Bounds on the lowest ²A₁ and ⁴B₂ levels of LiHe₂H⁵⁺ (triangle with a tail, R = 1.25 bohr)

Three electrons move in the continuum around fixed nuclei: He(1), He(2) and Li form an equilateral triangle of side R, and H is a distance R beyond Li, on the line from the triangle's centre, where R = 1.25. In atomic units Ĥ = h₁ + h₂ + h₃ + 1/r₁₂ + 1/r₁₃ + 1/r₂₃, with h = −∇²/2 − 2/r_He(1) − 2/r_He(2) − 3/r_Li − 1/r_H. Energies omit the nuclear repulsion, 3/1.25 + 4/1.25 + 2·6/1.25 + 2·2/2.415 ≈ 16.856. The point group is C2v, with He(1) at (0, 0.63, −0.70), He(2) at (0, −0.63, −0.70), Li at (0, 0, 0.39) and H at (0, 0, 1.64). In each of the sectors ²A₁ (totally symmetric) and ⁴B₂ (transforming like y), the levels are E₀ ≤ E₁ ≤ …, with each multiplet counted once. Enclose E₀.

Bounds are rounded outwards (lower ones and ρ down, upper ones up). Percentage gaps come from the printed numbers.

The simplest bound unites the centres. With the hydrogen-like g_A = −∇²/2 − 8/r_A, h = (1/4)g_He(1) + (1/4)g_He(2) + (3/8)g_Li + (1/8)g_H, so dropping the repulsion and filling each g's shells gives at least −72 for doublets (1s² 2s) and −48 for quartets (1s 2s 2p). The states of h below −1.66 are counted by the eigenvalues above 1 of its Birman–Schwinger kernel. Expanding that in 2024 Sturmians, with a bound on the rest, shows that eigenvalue number 28 is at most 0.976, so there are only 27: 12×a₁ + 6×b₂ + 6×b₁ + 3×a₂. Gaussian orbitals |i⟩ approximate those, and 2×b₁ + b₂ + 4×a₁ + a₂ more allow for correlation. Bounds on their residuals prove h ≥ Σ eᵢ|i⟩⟨i| − 1.66(1 − P), where P projects on all 35. These are the main ones used below, with their radius about the centre of charge, their mean inverse distance from each kind of centre (which shows where they sit) and their e:

orbital | √⟨r²⟩ | ⟨1/r_He(1)⟩ | ⟨1/r_Li⟩ | ⟨1/r_H⟩ | e
1a₁ | 0.665 | 0.92 | 2.81 | 0.73 | −8.632
2a₁ | 1.03 | 1.46 | 1.25 | 0.52 | −6.429
1b₂ | 1.13 | 1.49 | 0.87 | 0.45 | −5.557
1b₁ | 1.23 | 0.79 | 0.99 | 0.55 | −4.406
3a₁ | 1.6 | 0.56 | 1.03 | 1.28 | −4.133
2b₂ | 1.4 | 0.81 | 0.94 | 0.65 | −3.631
4a₁ | 1.6 | 0.75 | 0.82 | 0.55 | −3.403
1a₂ | 1.8 | 0.65 | 0.63 | 0.44 | −2.867
3b₂ | 2.3 | 0.61 | 0.54 | 0.37 | −2.634

Without repulsion a configuration has its bare energy, the sum of its e. Bazley's projection restores part of the repulsion: by Cauchy–Schwarz, 1/r₁₂ is at least the operator that is (Q r₁₂ Q)⁻¹ on a set Q of orbital pairs and 0 elsewhere. One use of it is to split Ĥ into pairs, as half the sum of hᵢ + hⱼ + 2/rᵢⱼ. Each term is then above −13.476 (³A₁) as a triplet and −14.543 (¹A₁) as a singlet. That gives (3/4)(−13.476 − 14.543) ≥ −21.015 for doublets, which have on average 3/2 pairs of each kind, and (3/2)(−13.476) ≥ −20.214 for quartets, whose three pairs are all triplets. With the three projected repulsions kept together, a state with an electron outside P is only known to lie above the other two electrons' bound plus that electron's −1.66. That is a ceiling on the bounds, at −15.800 − 1.66 = −17.460 for doublets and −14.255 − 1.66 = −15.915 for quartets. With all pairs in Q, the sectors with the lowest bounds are:

sector | lowest configuration | bare | configurations | E₀ ≥
²A₁ | (1a₁)² 2a₁ | −8.632 − 8.632 − 6.429 = −23.693 | 3872 | −20.467
²B₂ | (1a₁)² 1b₂ | −8.632 − 8.632 − 5.557 = −22.821 | 3488 | −19.769
²B₁ | (1a₁)² 1b₁ | −8.632 − 8.632 − 4.406 = −21.670 | 3632 | −18.617
²A₂ | (1a₁)² 1a₂ | −8.632 − 8.632 − 2.867 = −20.131 | 3288 | −17.537
⁴B₂ | 1a₁ 2a₁ 1b₂ | −8.632 − 6.429 − 5.557 = −20.618 | 1625 | −18.311
⁴B₁ | 1a₁ 2a₁ 1b₁ | −8.632 − 6.429 − 4.406 = −19.467 | 1680 | −17.166
⁴A₁ | 1a₁ 2a₁ 3a₁ | −8.632 − 6.429 − 4.133 = −19.194 | 1664 | −17.126
⁴A₂ | 1a₁ 1b₂ 1b₁ | −8.632 − 5.557 − 4.406 = −18.595 | 1576 | −16.353

The next bare energies in ²A₁ are 1a₁ (2a₁)² at −21.490, (1a₁)² 3a₁ at −21.397 and (1a₁)² 4a₁ at −20.667. The next bare energies in ⁴B₂ are 1a₁ 2a₁ 2b₂ at −18.692, 1a₁ 1b₂ 3a₁ at −18.322 and 1a₁ 2a₁ 3b₂ at −17.695. With Q limited to pairs of the lowest orbitals (53 s in all), the ceiling and the first two levels' bounds are:

orbitals | ²A₁ ceiling | E₀ ≥ | E₁ ≥ | ⁴B₂ ceiling | E₀ ≥ | E₁ ≥
2 | −17.609 | −20.755 | −20.083 | −15.979 | −19.877 | −18.324
3 | −17.604 | −20.743 | −20.078 | −15.979 | −18.462 | −17.951
4 | −17.599 | −20.738 | −20.073 | −15.979 | −18.462 | −17.951
6 | −17.564 | −20.687 | −19.308 | −15.964 | −18.431 | −16.939
9 | −17.553 | −20.633 | −18.894 | −15.947 | −18.398 | −16.922
13 | −17.548 | −20.623 | −18.888 | −15.945 | −18.375 | −16.637
27 | −17.533 | −20.590 | −18.852 | −15.936 | −18.355 | −16.598
31 | −17.495 | −20.535 | −18.810 | −15.923 | −18.325 | −16.572
35 | −17.460 | −20.467 | −18.761 | −15.915 | −18.311 | −16.560

For a normalized ψ of K symmetrized correlated Gaussians, λ = ⟨Ĥ⟩ is an upper bound and r = (Ĥ − λ)ψ is the residual. If λ < ρ ≤ E₁, then (Ĥ − E₀)(Ĥ − ρ) ≥ 0, which gives Temple's E₀ ≥ λ − ‖r‖²/(ρ − λ). Even with half its kinetic energy, h is certified to stay above −14.3. So with T the electrons' kinetic energy and any s > 0, Ĥ + c ≥ (T + s)/2 for c = 42.9 + s/2. Dividing the product by Ĥ + c discounts the residual's short wavelengths, and gives the weighted bound E₀ ≥ λ − μ(ρ + c)/(ρ − λ) for a certified μ ≥ 2⟨r|(T + s)⁻¹|r⟩. Both norms are rounded up far enough to cover the rounding of λ.

²A₁ has ρ = −18.761, s = 10 and c = 47.9:

K | λ | ‖r‖² | μ | Temple's bound | weighted bound | seconds
2 | −19.708 | 44.4 | 0.692 | −66.6 | −41.001 | 0.2
4 | −20.007 | 33.2 | 0.316 | −46.7 | −27.397 | 0.6
8 | −20.150 | 25.6 | 0.183 | −38.6 | −23.990 | 1.3
16 | −20.223 | 19.3 | 0.105 | −33.5 | −22.316 | 3.1
32 | −20.272 | 13.9 | 0.0352 | −29.48 | −20.951 | 10
64 | −20.287 | 7.40 | 0.0115 | −25.14 | −20.507 | 31
128 | −20.2916 | 4.60 | 0.00327 | −23.30 | −20.3539 | 110

In the last row ρ − λ = 1.5306, so the weighted bound subtracts 0.00327·29.139/1.5306 ≤ 0.0623.

⁴B₂ has ρ = −16.56, s = 10 and c = 47.9:

K | λ | ‖r‖² | μ | Temple's bound | weighted bound | seconds
2 | −17.621 | 38.8 | 0.774 | −54.2 | −40.484 | 0.2
4 | −18.027 | 28.7 | 0.280 | −37.6 | −24.009 | 0.5
8 | −18.158 | 20.6 | 0.125 | −31.1 | −20.610 | 1.2
16 | −18.215 | 14.3 | 0.0598 | −26.86 | −19.348 | 3.1
32 | −18.241 | 9.45 | 0.0189 | −23.87 | −18.594 | 10
64 | −18.2491 | 4.33 | 0.00534 | −20.82 | −18.3482 | 33
128 | −18.2511 | 2.29 | 0.00155 | −19.61 | −18.2799 | 110

In the last row ρ − λ = 1.6911, so the weighted bound subtracts 0.00155·31.34/1.6911 ≤ 0.0288.

Here are the lower bounds together. In brackets is each one's gap to the best upper bound, relative to the ionization energy (the ion's ground energy, from a separate trial function, less this level's upper bound: −15.696 + 20.291 = 4.595 for ²A₁) and the mean electron repulsion (2.281 for ⁴B₂).

method | ²A₁ | ⁴B₂
united centres | −72 (1125%) | −48 (1304%)
bare | −23.693 (74%) | −20.618 (104%)
pairs | −21.015 (16%) | −20.214 (86%)
Bazley, 35 orbitals | −20.467 (3.8%) | −18.311 (2.6%)
Temple | −23.30 (65%) | −19.61 (60%)
weighted | −20.3539 (1.4%) | −18.2799 (1.3%)
E₀ ∈ | [−20.3539, −20.2916] | [−18.2799, −18.2511]

⁴B₂ − ²A₁ is in [2.0117, 2.1028], and the first row whose bound on ⁴B₂ proves that order is "pairs". Adding at least 16.856 for the centres puts ²A₁ above −3.498, at least 5.724 above separated ground-state Li⁺ + He⁺ + He²⁺ + H⁺ (at most −(3 − 5/16)² − 2 ≤ −9.222, by a screened 1s² trial function). Adding at least 16.856 for the centres puts ⁴B₂ above −1.424, at least 7.076 above separated ground-state Li²⁺ + He⁺ + He⁺ + H⁺ (−9/2 − 2 − 2 = −8.5). The lowest doublet is ²A₁, as the same methods give ²B₂ ≥ −19.769, ²B₁ ≥ −18.617 and ²A₂ ≥ −17.537. The lowest quartet is ⁴B₂, as the same methods give ⁴B₁ ≥ −17.166, ⁴A₁ ≥ −17.126 and ⁴A₂ ≥ −16.353. The last trial functions have these means, which are not bounds (Σ runs over the electrons or their pairs, and equivalent centres are averaged):

state | kinetic energy | r₁₂ | Σ1/rᵢⱼ | Σ1/r_He(1) | Σ1/r_Li | Σ1/r_H
²A₁ | 10.072 | 1.24 | 3.160 | 3.295 | 6.125 | 1.969
⁴B₂ | 10.605 | 1.48 | 2.281 | 3.790 | 4.756 | 1.707